Anisotropic chiral Rabi model with a Stark term: bounds on ⟨a†a⟩

A doublet (σz = ±1, σ₊ = σ₋† = |↑⟩⟨↓|) couples to untruncated oscillators a and b. In units of a's quantum,
H = a†a + 0.5b†b + 0.1σz − 0.25σz a†a + (aσ₊ + a†σ₋) + 0.2(b†σ₊ + bσ₋).
Enclose ⟨a†a⟩ in the lowest of the states that H connects to |0,0,↓⟩ (no quanta in a, none in b).

Bounds are rounded outwards (lower ones down, upper ones up), and pivots are rounded down. Widths come from the printed numbers.

aσ₊ annihilates |0,0,↓⟩, and b†σ₊ and a†σ₋ alternately generate |0,0,↓⟩, |0,1,↑⟩, |1,1,↓⟩, |1,2,↑⟩, |2,2,↓⟩, …. In this chain d(n) = ⟨n|H|n⟩ and β(n) = ⟨n−1|H|n⟩², counting sites from 0.
|j,j,↓⟩: d(2j) = j + 0.5j − 0.1 + 0.25j = 1.75j − 0.1, β(2j) = j.
|j,j+1,↑⟩: d(2j+1) = j + 0.5(j+1) + 0.1 − 0.25j = 1.25j + 0.6, β(2j+1) = 0.04(j+1).
Thus d = −0.1, 0.6, 1.65, 1.85, 3.4, 3.1, 5.15, 4.35, … and β = 0, 0.04, 1, 0.08, 2, 0.12, 3, 0.16, ….

The lowest state is a trial state for H + εa†a, whose lowest level therefore obeys E(ε) ≤ E(0) + ε⟨a†a⟩. So E(0) is needed from above, and E(±ε) from below. The state ψ = (100, −68, 37, −7, 3) has Σψ² = 16051 and Σdψ² = −1000 + 2774.4 + 2258.85 + 90.65 + 30.6 = 4154.5, and the links subtract 2(6800√0.04 + 2516√1 + 259√0.08 + 21√2) ≥ 7957.9, so ⟨H⟩ ≤ (4154.5 − 7957.9)/16051 ≤ −0.2369. Its own value of a†a, (1369 + 49 + 18)/16051 ≈ 0.0895, is no bound.

For ε = 0.05, d(2j) = 1.8j − 0.1 and d(2j+1) = 1.3j + 0.6. For any weight q > 0, a link can lower the energy by at most qψ(n)² + (β/q)ψ(n−1)², by a completed square. So H ≥ diag R, with R(n) = d(n) − q(n) − β(n+1)/q(n+1) and q(0) = 0. The weights q(2j) = 1.6j and q(2j+1) = 0.64(j+1) give
R(2j) = 1.8j − 0.1 − 1.6j − 0.0625 = 0.2j − 0.1625,
R(2j+1) = 1.3j + 0.6 − 0.64(j+1) − 0.625 = 0.66j − 0.665.
Beyond site 4, R(n) ≥ R(6) = 0.4375 ≥ x = −0.2328, so there the pivots of H − x, eliminated inwards by p(n) = d(n) − x − β(n+1)/p(n+1), are at least q(n). From q(5) = 1.92, rounding down:
p(4): 3.7328 − 0.12/1.92 → 3.6703
p(3): 2.1328 − 2/3.6703 → 1.5878
p(2): 1.9328 − 0.08/1.5878 → 1.8824
p(1): 0.8328 − 1/1.8824 → 0.3015
p(0): 0.1328 − 0.04/0.3015 → 0.0001
All are positive, so E(0.05) ≥ −0.2328.

For ε = −0.05, d(2j) = 1.7j − 0.1 and d(2j+1) = 1.2j + 0.6. The same q gives R(2j) = 0.1j − 0.1625 and R(2j+1) = 0.56j − 0.665. Beyond site 4, R(n) ≥ R(6) = 0.1375 ≥ x = −0.2419, and from q(5) = 1.92:
p(4): 3.5419 − 0.12/1.92 → 3.4794
p(3): 2.0419 − 2/3.4794 → 1.467
p(2): 1.8419 − 0.08/1.467 → 1.7873
p(1): 0.8419 − 1/1.7873 → 0.2823
p(0): 0.1419 − 0.04/0.2823 → 0.0002
So E(−0.05) ≥ −0.2419.

Hence ⟨a†a⟩ ≥ (−0.2328 + 0.2369)/0.05 = 0.082 and ⟨a†a⟩ ≤ (−0.2369 + 0.2419)/0.05 = 0.1. With more digits in the energies, and ⟨a†a⟩ ≈ 0.0902 as the scale:
last site kept | ε | lower | upper | width/⟨a†a⟩
2 | ±0.1 | 0.02 | 0.15 | 1.4
2 | ±0.01 | −0.44 | 0.62 | 12
2 | ±0.001 | −5.2 | 5.4 | 118
4 | ±0.1 | 0.082 | 0.100 | 0.20
4 | ±0.01 | 0.0866 | 0.0940 | 0.082
4 | ±0.001 | 0.061 | 0.119 | 0.64
8 | ±0.1 | 0.082 | 0.100 | 0.20
8 | ±0.01 | 0.0894 | 0.0911 | 0.019
8 | ±0.001 | 0.09015 | 0.09033 | 0.0020

The curvature −E″(0) ≈ 0.17 adds about 0.17|ε| to the width at small ε, while errors in the energies are divided by |ε|. From the row with last site 8 and ε = ±0.001, 0.09015 ≤ ⟨a†a⟩ ≤ 0.09033.